H₆⁵⁺ as a ladder: a lower bound from the local energy of a combination of Slater functions

An electron moves around these fixed nuclei, with positions (x, y, z) in bohr:
  1: charge 1 at (4, 2, 0)
  2: charge 1 at (4, −2, 0)
  3: charge 1 at (0, 2, 0)
  4: charge 1 at (0, −2, 0)
  5: charge 1 at (−4, 2, 0)
  6: charge 1 at (−4, −2, 0)
E is the ground-state energy. In atomic units, without the constant repulsion between the nuclei, H = −∇²/2 + V, where V is the sum over the nuclei of −(charge)/(distance from the nucleus). Write Δ for ∇².
A variational calculation with many Gaussians gives E ≈ −1.6779 (computed). The task is to prove a lower bound without a basis set.

Terms that are alike share a coefficient, and are written as sums:
  Σ is over all the nuclei
  Σ_B is over nuclei 3 and 4
  Σ_K is over the pairs (1, 2) and (5, 6), 4.0 apart
  Σ_L is over the pairs (1, 3), (2, 4), (5, 3) and (6, 4), 4.0 apart
  Σ_M is over the pair (3, 4), 4.0 apart
  Σ_N is over the pairs (1, 4), (2, 3), (5, 4) and (6, 3), 5.7 apart
  Σ_U is over the triples (1, 3, 4), (2, 4, 3), (5, 3, 4) and (6, 4, 3)
Inside a sum, a, b and d are the electron's distances from the first, second and third nucleus. So |∇a| = 1 and Δa = 2/a, and c = ∇a·∇b is the cosine of the angle between the directions to the two nuclei. Also r² = x² + y² + z².

For a positive function P, which may have cusps but no kink across a surface, the local energy of φ = P is
  W = Hφ/φ = V − ΔP/(2P).
For any state ψ, integration by parts gives ⟨ψ|H − W|ψ⟩ = ∫|∇ψ − ψ∇φ/φ|²/2 ≥ 0, so E ≥ inf W (Barta's inequality). If P is a linear combination of fixed functions, W ≥ a given bound is one linear constraint on the coefficients for each point, so the best bound comes from linear programs, and needs no integrals. Only a few constraints are active. Adding a multiple of f to P changes W at the rate ((V − W)f − Δf/2)/P. The sum of these rates, weighted by the active constraints' Lagrange multipliers, is the rate at which the best bound starts to change, so it gives the coefficient's sign. The exception is an f that outgrows P far away, as a negative coefficient would then make P negative. Limits are for ε → 0⁺. Where W diverges, the constraint is that its leading coefficient is not negative, and the rates are those of that coefficient. The rates use the printed coefficients. Multipliers and optimized values are only computed. The multipliers add up to 1, apart from those where W diverges, and negligible ones are left out. “Proved” means that P > 0 and W ≥ the bound were verified for all configurations by interval arithmetic on boxes, with 1/r as a coordinate far away, and with each pole bounded through its coefficient. Proved bounds are rounded down, and the gaps and their percentages come from the bounds and E as printed.

Far away, W tends to −k²/2 if P falls off as exp(−kr), so the bound can only approach E if k ≤ √(−2E) ≈ 1.83. Start with equal orbitals on all the nuclei, P = Σ(exp(−1.7a)). At a nucleus, W has a pole with coefficient 1.7/P minus the charge. For one nucleus of each kind:
  nucleus 1: P ≈ 1.002, coefficient 0.697
  nucleus 3: P ≈ 1.003, coefficient 0.695
No pole is negative, and E ≥ −2.58 is proved, which leaves a gap of 0.90 to the computed E. W is lowest at (1.8, 0, 0), 2.7 from nuclei 3 and 4, which is constraint (1).

Each new term comes from a scan of simple ones, with exponents and constants sized from the variational calculation. Every candidate in turn is added, with all the coefficients roughly optimized, and is set aside if that fails or makes them very large. One of the rest is picked by how close its bound comes to the computed E, with a penalty for a long formula. The other candidates shown are sampled afterwards, favouring those that gain, but leaving out any that beat it or nearly tie. Pairs of the candidates shown are tried too, though some may be skipped. A pair is kept only if it looks clearly better than those tried that include the term picked and have no tiny coefficient. The search also tries dropping a term that it added earlier. These tries are reported only when they are adopted.

Round 1. About 110 candidates are tried for a term βf, including these:
  f = Σ_M(exp(−1.7b)/(2 + a) + exp(−1.7a)/(2 + b)), Δf = Σ_M((−3.4/(a(2 + b)) + 2.89/(2 + b) − 2/(b(2 + b)²) + 3.4c/(2 + b)² + 2/(2 + b)³) exp(−1.7a) + (−3.4/(b(2 + a)) + 2.89/(2 + a) − 2/(a(2 + a)²) + 3.4c/(2 + a)² + 2/(2 + a)³) exp(−1.7b)).
  f = Σ_L(ab exp(−0.85a − 0.85b)), Δf = Σ_L((2a/b + 2b/a − 1.7a(2 + c) − 1.7b(2 + c) + 2c + 1.445ab(1 + c)) exp(−0.85a − 0.85b)). It outgrows P far away, so β ≥ 0.
  f = Σ_M((a + b)² exp(−0.85a − 0.85b)), Δf = Σ_M((4(a + b)/a − 1.7(a + b)²/a + 4(a + b)/b − 1.7(a + b)²/b + 4(1 + c) − 6.8(1 + c)(a + b) + 1.445(1 + c)(a + b)²) exp(−0.85a − 0.85b)). It outgrows P far away, so β ≥ 0.
  f = Σ_M(exp(−1.7b)/(5 + a) + exp(−1.7a)/(5 + b)), Δf = Σ_M((−3.4/(a(5 + b)) + 2.89/(5 + b) − 2/(b(5 + b)²) + 3.4c/(5 + b)² + 2/(5 + b)³) exp(−1.7a) + (−3.4/(b(5 + a)) + 2.89/(5 + a) − 2/(a(5 + a)²) + 3.4c/(5 + a)² + 2/(5 + a)³) exp(−1.7b)).
  f = Σ_N((a + b)² exp(−0.85a − 0.85b)), Δf = Σ_N((4(a + b)/a − 1.7(a + b)²/a + 4(a + b)/b − 1.7(a + b)²/b + 4(1 + c) − 6.8(1 + c)(a + b) + 1.445(1 + c)(a + b)²) exp(−0.85a − 0.85b)). It outgrows P far away, so β ≥ 0.
With all the coefficients optimized again:
  f | rate at (1) | best β | bound
  Σ_M(exp(−1.7b)/(2 + a) + exp(−1.7a)/(2 + b)) | 0.013 | 3.0 | −2.57
  Σ_L(ab exp(−0.85a − 0.85b)) | 4.4 | 1.3 | −2.00
  Σ_M((a + b)² exp(−0.85a − 0.85b)) | 9.4 | 1.9 | −2.14
  Σ_M(exp(−1.7b)/(5 + a) + exp(−1.7a)/(5 + b)) | 0.0063 | 4.4 | −2.57
  Σ_N((a + b)² exp(−0.85a − 0.85b)) | 20 | 0.50 | −1.90
Keep Σ_N((a + b)² exp(−0.85a − 0.85b)), so that P = Σ(exp(−1.7a)) + β Σ_N((a + b)² exp(−0.85a − 0.85b)).
With β = 0.5, E ≥ −1.91 is proved, which leaves a gap of 0.23.
At the optimum, the active constraint is:
  (1) (0, 1.12, 0), 0.88 from nucleus 3: multiplier 1

Round 2. About 110 candidates are tried for a term γf, including these:
  f = Σ_U(exp(−0.57a − 0.57b − 0.57d)).
  f = Σ_N(a² exp(−1.7b)), Δf = Σ_N((6 − 3.4a²/b + 2.89a² − 6.8ac) exp(−1.7b)).
  f = Σ_N((b − a) exp(−1.7b)), Δf = Σ_N((−2/a + 2/b − 3.4(b − a)/b + 3.4(c − 1) + 2.89(b − a)) exp(−1.7b)).
  f = Σ_L((b² − a²) exp(−3b)), Δf = Σ_L((6a²/b − 18b − 9a² + 12ac + 9b²) exp(−3b)).
  f = y² exp(−3√(5 + r²)), Δf = (2 + 9r²y²/(5 + r²) + 3r²y²/((5 + r²)√(5 + r²)) − 21y²/√(5 + r²)) exp(−3√(5 + r²)).
  f = Σ_B(a exp(−1.7a)), Δf = Σ_B((2/a − 6.8 + 2.89a) exp(−1.7a)).
With all the coefficients optimized again:
  f | rate at (1) | best γ | bound
  Σ_U(exp(−0.57a − 0.57b − 0.57d)) | 0.020 | 2.0 | −1.871
  Σ_N(a² exp(−1.7b)) | −10 | −0.0017 | −1.884
  Σ_N((b − a) exp(−1.7b)) | 1.3 | 0.023 | −1.868
  Σ_L((b² − a²) exp(−3b)) | 6.2 | 0.0079 | −1.854
  y² exp(−3√(5 + r²)) | 0.0024 | 34 | −1.871
  Σ_B(a exp(−1.7a)) | 0.21 | 0.48 | −1.819
Keep Σ_B(a exp(−1.7a)), so that P = Σ(exp(−1.7a)) + β Σ_N((a + b)² exp(−0.85a − 0.85b)) + γ Σ_B(a exp(−1.7a)).
With γ = 0.5 and β = 0.47, E ≥ −1.821 is proved, which leaves a gap of 0.14.
At the optimum, the active constraints are:
  (1) (0, 0.88, 0), 1.1 from nucleus 3: multiplier 1
  (2) (ε, 2, 0), on nucleus 3: the coefficient of 1/ε in W, multiplier 0.15

Round 3. About 110 candidates are tried for a term δf, including these:
  f = Σ_N(exp(−0.85a − 0.85b)/(a + b)), Δf = Σ_N((−1.7/(a(a + b)) − 1.7/(b(a + b)) + 1.445(1 + c)/(a + b) − 2/(a(a + b)²) − 2/(b(a + b)²) + 3.4(1 + c)/(a + b)² + 4(1 + c)/(a + b)³) exp(−0.85a − 0.85b)).
  f = Σ_N(a² exp(−1.7b)).
  f = Σ_N(ab exp(−0.85a − 0.85b)), Δf = Σ_N((2a/b + 2b/a − 1.7a(2 + c) − 1.7b(2 + c) + 2c + 1.445ab(1 + c)) exp(−0.85a − 0.85b)).
  f = Σ_L(ab exp(−0.85a − 0.85b)).
  f = Σ_K(exp(−1.7a − 0.85b) + exp(−0.85a − 1.7b)), Δf = Σ_K((−3.4/a − 1.7/b + 0.7225(5 + 4c)) exp(−1.7a − 0.85b) + (−1.7/a − 3.4/b + 0.7225(5 + 4c)) exp(−0.85a − 1.7b)).
  f = Σ_K((a − b)² exp(−0.85a − 0.85b)), Δf = Σ_K((4(a − b)/a − 1.7(a − b)²/a − 4(a − b)/b − 1.7(a − b)²/b + 4(1 − c) + 1.445(1 + c)(a − b)²) exp(−0.85a − 0.85b)).
With all the coefficients optimized again:
  f | rates at (1), (2) | weighted sum | best δ | bound
  Σ_N(exp(−0.85a − 0.85b)/(a + b)) | 0.00066, −0.00016 | 0.00064 | 54 | −1.800
  Σ_N(a² exp(−1.7b)) | −10, 34 | −4.9 | −0.0044 | −1.795
  Σ_N(ab exp(−0.85a − 0.85b)) | −0.016, −0.097 | −0.031 | −3.0 | −1.767
  Σ_L(ab exp(−0.85a − 0.85b)) | −0.020, −0.21 | −0.052 | −0.065 | −1.816
  Σ_K(exp(−1.7a − 0.85b) + exp(−0.85a − 1.7b)) | −0.00017, −0.000017 | −0.00017 | no gain (meaning under about 1% of what is left to gain)
  Σ_K((a − b)² exp(−0.85a − 0.85b)) | −0.0021, −0.0011 | −0.0023 | no gain
Keep Σ_N(ab exp(−0.85a − 0.85b)), so that P = Σ(exp(−1.7a)) + β Σ_N((a + b)² exp(−0.85a − 0.85b)) + γ Σ_B(a exp(−1.7a)) + δ Σ_N(ab exp(−0.85a − 0.85b)).
With δ = −3, γ = 0.45 and β = 1.54, E ≥ −1.768 is proved, which leaves a gap of 0.090.

So far, P = Σ(exp(−1.7a)) + 1.54 Σ_N((a + b)² exp(−0.85a − 0.85b)) + 0.45 Σ_B(a exp(−1.7a)) − 3 Σ_N(ab exp(−0.85a − 0.85b))
gives E ≥ −1.768. The gap is 5.4% of the binding energy, −E.

The search went further, and tried other values of k. Those steps are left out, as each gained little or was not proved, but they did lead to a better bound. The best one proved is E ≥ −1.738, which leaves a gap of 0.060, and comes from
  P = Σ(exp(−1.7a)) + 6.3 Σ_N((a + b)² exp(−0.85a − 0.85b)) + 1.4 Σ_B(a exp(−1.7a)) − 15 Σ_N(ab exp(−0.85a − 0.85b)) + 0.03 Σ_N(a² exp(−1.7b)) + 30 Σ_M(exp(−1.5a − 1.5b)) − 50 Σ_N(exp(−1.7a − 0.85b)).